Two-mode Rabi model with a Kerr term and a cross-Kerr term: seventh level of a sector

A doublet (σz = ±1, σ₊ = σ₋† = |↑⟩⟨↓|) couples to untruncated oscillators a and b. In units of a's quantum,
H = a†a + b†b + 0.25σz + 0.05a†²a² + 0.25a†a b†b + 0.2(ab + a†b†)(σ₊ + σ₋).
Enclose the seventh-lowest eigenvalue E among the states that H connects to |0,0,↓⟩ (no quanta in a, none in b).

Bounds are rounded outwards (lower ones down, upper ones up). Gaps and percentage errors come from the printed numbers.

abσ₊ annihilates |0,0,↓⟩, and a†b†σ₊ and a†b†σ₋ alternately generate |0,0,↓⟩, |1,1,↑⟩, |2,2,↓⟩, |3,3,↑⟩, |4,4,↓⟩, …. In this chain d(n) = ⟨n|H|n⟩ and β(n) = ⟨n−1|H|n⟩², counting sites from 0.
|2j,2j,↓⟩: d(2j) = 2j + 2j − 0.25 + 0.05(2j)(2j−1) + 0.25(2j)² = 1.2j² + 3.9j − 0.25, β(2j) = 0.04(2j)².
|2j+1,2j+1,↑⟩: d(2j+1) = (2j+1) + (2j+1) + 0.25 + 0.05(2j+1)(2j) + 0.25(2j+1)² = 1.2j² + 5.1j + 2.5, β(2j+1) = 0.04(2j+1)².
Thus d = −0.25, 2.5, 4.85, 8.8, 12.35, 17.5, 22.25, 28.6, … and β = 0, 0.04, 0.16, 0.36, 0.64, 1, 1.44, 1.96, ….

For any weight q > 0, a link can lower the energy by at most qψ(n)² + (β/q)ψ(n−1)², by a completed square. So H ≥ diag R, with R(n) = d(n) − q(n) − β(n+1)/q(n+1) and q(0) = 0. For the tail, q(2j) = 0.8(2j) and q(2j+1) = 0.8(2j+1) give
R(2j) = 1.2j² + 3.9j − 0.25 − 0.8(2j) − 0.05(2j+1) = 1.2j² + 2.2j − 0.3,
R(2j+1) = 1.2j² + 5.1j + 2.5 − 0.8(2j+1) − 0.05(2j+2) = 1.2j² + 3.4j + 1.6.
Beyond site 9, R(n) ≥ R(10) = 40.7 ≥ x = 22.241, so there the pivots of H − x, eliminated inwards by p(n) = d(n) − x − β(n+1)/p(n+1), are at least q(n). From q(10) = 8, rounding down:
p(9): 19.859 − 4/8 → 19.359
p(8): 12.309 − 3.24/19.359 → 12.141
p(7): 6.359 − 2.56/12.141 → 6.148
p(6): 0.009 − 1.96/6.148 → −0.31
p(5): −4.741 + 1.44/0.31 → −0.096
p(4): −9.891 + 1/0.096 → 0.525
p(3): −13.441 − 0.64/0.525 → −14.661
p(2): −17.391 + 0.36/14.661 → −17.367
p(1): −19.741 + 0.16/17.367 → −19.732
p(0): −22.491 + 0.04/19.732 → −22.489
With six negative pivots, Sylvester's law of inertia allows at most six levels below x, so E ≥ 22.241.

Cutting the chain after site 9 can only raise each level (Ritz). At x = 22.243, rounding up:
p(9): 19.857 → 19.857
p(8): 12.307 − 3.24/19.857 → 12.144
p(7): 6.357 − 2.56/12.144 → 6.147
p(6): 0.007 − 1.96/6.147 → −0.311
p(5): −4.743 + 1.44/0.311 → −0.112
p(4): −9.893 + 1/0.112 → −0.964
p(3): −13.443 + 0.64/0.964 → −12.779
p(2): −17.393 + 0.36/12.779 → −17.364
p(1): −19.743 + 0.16/17.364 → −19.733
p(0): −22.493 + 0.04/19.733 → −22.49
Seven are negative, so E < 22.243.

Likewise, with more digits and enough sites to converge, for levels 1 to 8:
level | uncoupled | lower | upper
1 | −0.25 | −0.2647 | −0.2646
2 | 2.5 | 2.4466 | 2.4467
3 | 4.85 | 4.8264 | 4.8265
4 | 8.8 | 8.7121 | 8.7122
5 | 12.35 | 12.3343 | 12.3344
6 | 17.5 | 17.3935 | 17.3936
7 | 22.25 | 22.2415 | 22.2416
8 | 28.6 | 28.4819 | 28.4820
Levels 2 and 3 stay at least 2.37 apart.

Levels 6 to 8 have the mean spacing D ≈ 5.54. Each row is a separate certificate, whose pivots keep more digits than the worked ones.
last site kept | lower (pivots) | upper (chain cut there) | gap/D | time
6 | 22.21 | 22.55 | 0.061 | 4 ms
7 | 22.232 | 22.251 | 0.0034 | 5 ms
8 | 22.24129 | 22.24166 | 6.7e-5 | 6 ms
9 | 22.2415262 | 22.2415297 | 6.3e-7 | 4 ms
10 | 22.241528649 | 22.241528670 | 3.8e-9 | 4 ms

The uncertified eigenvector's largest weights are 89.3% on |6,6,↓⟩, 6.0% on |5,5,↑⟩ and 4.6% on |7,7,↑⟩, with ⟨a†a⟩ ≈ 5.99, ⟨b†b⟩ ≈ 5.99 and ⟨σz⟩ ≈ −0.788. Second-order perturbation theory about site 6 gives 22.25 + 1.44/4.75 − 1.96/6.35 ≈ 22.2445, which is too high by 0.054% of D.